Six electrons in a three-dimensional parabolic dot

N = 6 electrons have H = Σ½(pᵢ² + rᵢ²) + ΣV(rᵢⱼ) on ℝ³, in oscillator units, with V = 10/r for each of 15 pair distances r. This is Hooke's atom with ω = 1/100 in atomic units. E is the ground-state energy.

Bounds are rounded outwards (lower ones down, upper ones up), and the constants in the tangent bound in the safe direction; a tiny safety margin can shift even round values. Gaps come from the printed numbers.

Filling shells gives 2 × 1.5 + 4 × 2.5 = 13 for V = 0, of which 11.5 is internal. Keeping fractions x of the internal kinetic energy and y of the trap leaves 11.5√(xy).

Tangent: convexity in r² gives 1/r ≥ 3/(2 × 4.05) − r²/(2 × 4.05³). Over 15 pairs that uses 6 × 10/4.05³ ≤ 0.90321 of the trap, so E ≥ 1.5 + 11.5√0.09679 + 225/4.05, at least 60.63.

Pairs: give them 0.9 of the kinetic energy and 0.99 of the trap, as 1.8p²/6 + 0.99r²/12 + 10/r each. Its levels are certified to be at least 4.0951 if even and 4.1349 if odd, and the Young diagram [2³] allows the most even pairs, (15 − 3)/2 = 6. So E ≥ 1.5 + 11.5√(0.1 × 0.01) + 6 × 4.0951 + 9 × 4.1349 ≥ 63.64. Giving them everything, as Hall and Post do, yields 63.76, which is better.

Onsager: centre a countercharge 6 on the centre of mass, ρ = 0, filling a ball of radius 4.05. Its potential is at least 9(1 − ρ²/49.2075)/4.05, and its self-energy is 21.6/4.05. Spreading each electron in a ball of radius 4.05/∛6 costs at most 0.9∛6/4.05. As field energy is positive, ΣV + 0.90320 × ½Σρᵢ² ≥ 10 × (8.000 − 2.423) up to rounding, so E ≥ 1.5 + 11.5√0.09680 + 55.770, at least 60.84.

From above, average the C(6, 4) determinants of least quanta at internal frequency Ω. By relative quanta q, with 1/r in units of √(Ω/2π):
q | pairs | ⟨1/r⟩ | product
0 | 21/5 | 2 | 8.400
1 | 48/5 | 4/3 | 12.800
2 | 6/5 | 7/6 | 1.400
The sum is 22.600, so the energy is 1.5 + 5.75(Ω + 1/Ω) + 90.161√Ω, and Ω = 0.24 gives E ≤ 71.01.

Relative to the shift 71.01 − 13, the gaps are 18% for the tangent, 12% for pairs and 18% for Onsager, so 63.76 ≤ E ≤ 71.01.

For other N:
N | free | tangent point | tangent bound | radius | Onsager | Ω | upper
3 | 5.5 | 3.25 | 16.76 | 3.3 | 15.87 | 0.32 | 19.68
5 | 10.5 | 3.8 | 43.65 | 3.8 | 43.14 | 0.27 | 51.10
7 | 15.5 | 4.2 | 79.78 | 4.2 | 81.09 | 0.22 | 93.49
12 | 32 | 5 | 205.59 | 5 | 217.34 | 0.19 | 242.12